Free energy of the spin-½ XXZ model on the hyperhoneycomb lattice at T = 4

The infinite hyperhoneycomb lattice has sites A, B, C and D in each cell (x,y,z). The bonds are A–B, A–B(0,−1,0), A–D(0,0,−1), B–C, C–D, C–D(−1,0,0) and their translates, where a bare letter means cell 0. Each site has Pauli matrices X, Y, Z, and H is the sum of −XᵢXⱼ − YᵢYⱼ − (1/2) ZᵢZⱼ over bonds. Bound f = −T ln tr e^(−H/T) per site.

Bounds are rounded outwards (lower ones down, upper ones up). Gaps and their scale Δ come from the printed numbers, and Δ is rounded up.

Cover the lattice with copies of a tile of N sites. The product of their Gibbs states gives Nf ≤ −T ln tr e^(−H_tile/T) + ⟨cut bonds⟩ (Gibbs–Bogoliubov). For a lower bound, put bonds related by H's symmetries in one class, and divide each coupling in the tile by the share of its class that the tiles keep. H is then the mean of that tiling's symmetric images, and as f is concave in H, Nf is at least the scaled tile's free energy.

The tile 1 = A, 2 = B, 3 = C, 4 = D has these levels, with Sᶻ = ΣZᵢ/2.
Sᶻ = 0: on ↑↑↓↓, ↑↓↑↓, ↑↓↓↑, ↓↑↑↓, ↓↑↓↑, ↓↓↑↑, [−1/2, −2, 0, 0, 0, 0; −2, 3/2, −2, −2, 0, 0; 0, −2, 1/2, 0, −2, 0; 0, −2, 0, 1/2, −2, 0; 0, 0, −2, −2, 3/2, −2; 0, 0, 0, 0, −2, −1/2] gives −3.639, (1 − 2√5)/2, −0.285, 1/2, (1 + 2√5)/2, 5.424
Sᶻ = ±1: on ↑↑↑↓, ↑↑↓↑, ↑↓↑↑, ↓↑↑↑, [−1/2, −2, 0, 0; −2, 1/2, −2, 0; 0, −2, 1/2, −2; 0, 0, −2, −1/2] gives (−2 − √17)/2, −3/2, (−2 + √17)/2, 7/2
Sᶻ = ±2: −3/2
With them unrounded, the trace is e^(0.91) + 2e^(0.77) + e^(0.43) + 4e^(3/8) + e^(0.07) + … ≈ 19.233, and the cut bonds average zero, so f ≤ −2.9566. Scaling 1–2, 2–3, 3–4 by 2 makes the trace e^(1.82) + 2e^(1.53) + e^(0.87) + 4e^(3/4) + e^(0.14) + … ≈ 30.04, so f ≥ −3.4026.

These are the bounds from the most compact tiles found, with times that leave out that search.
N | bonds kept | f ≥ | f ≤ | time
4 | 3 of 6 | −3.4026 | −2.9566 | 0.02 s
8 | 7 of 12 | −3.3323 | −2.9859 | 0.04 s
12 | 12 of 18 | −3.2749 | −3.0156 | 3 s

Now order the sites by z, then y, then x, then letter. Give each a shield, a few earlier sites, and let h be its bonds to earlier sites. By strong subadditivity, f is at least the mean over sites of ⟨h⟩ − T[S(site and shield) − S(shield)]. Each term alone is at least −T ln λmax(R), where R is e^(−h/T) traced over the site.
A has the earlier neighbours B(0,−1,0), D(0,0,−1), and R has eigenvalues 2.000, 2.284 (×2), 2.480. Its shield then grows by D(−1,0,0), D(0,1,−1), D(0,2,−1).
B has the earlier neighbour A, and R = 2.128. Its shield then grows by D(−1,0,0), D(0,1,−1), D(0,2,−1), D(1,1,−1).
C has the earlier neighbours B, D(−1,0,0), and R has eigenvalues 2.000, 2.284 (×2), 2.480. Its shield then grows by D(0,−1,0), D(1,1,−1), B(1,−1,0).
D has the earlier neighbour C, and R = 2.128. Its shield then grows by D(0,−1,0), D(1,1,−1), B(1,−1,0), D(1,0,−1).
So −ln(2.480 × 2.128 × 2.480 × 2.128) gives f ≥ −3.33. The Markov entropy decomposition instead minimizes that mean over density matrices that agree wherever their images under H's symmetries overlap, with shields grown to k sites. Its gap to the best tiling's f ≤ −3.0156 is given relative to Δ = 0.371, the most that the best lower bound lets f lie below −T ln 2.
k | unknown averages | f ≥ | gap/Δ | time
1 | 6 | −3.2259 | 57% | 0.2 s
2 | 12 | −3.1649 | 40% | 0.2 s
3 | 68 | −3.1466 | 35% | 0.4 s
4 | 252 | −3.1431 | 34% | 1 s
5 | 1021 | −3.1430 | 34% | 7 s

These are some uncertified averages in the density matrices that attain those bounds, with a dash where none of them holds the sites.
average | k = 1 | k = 2 | k = 5
⟨XX⟩ on A, B | 0.264 | 0.235 | 0.214
⟨ZZ⟩ on A, B | 0.050 | 0.056 | 0.064
⟨XX⟩ on A, D(0,0,−1) | 0.270 | 0.242 | 0.212
⟨ZZ⟩ on A, D(0,0,−1) | 0.047 | 0.060 | 0.063
⟨XX⟩ on B(0,−1,0), D(0,0,−1) | 0.532 | 0.204 | 0.053
⟨XX⟩ on A, D(−1,0,0) | – | 0.504 | 0.012
⟨XX⟩ on D, D(0,−1,0) | – | 0 | 0.004
⟨XX⟩ on C, D(0,−1,0) | – | 0 | 0.003

For comparison, the high-temperature series −T ln 2 − (27/16)T⁻¹ + (3/4)T⁻² + (225/128)T⁻³ is no bound. It is set beside the bounds on f here.
T | k = 4 ≥ | tiles ≤ | series
16 | −11.193 | −11.158 | −11.192
8 | −5.744 | −5.676 | −5.741
4 | −3.144 | −3.015 | −3.120
2 | −2.028 | −1.796 | −1.823
1 | −1.685 | −1.303 | 0.127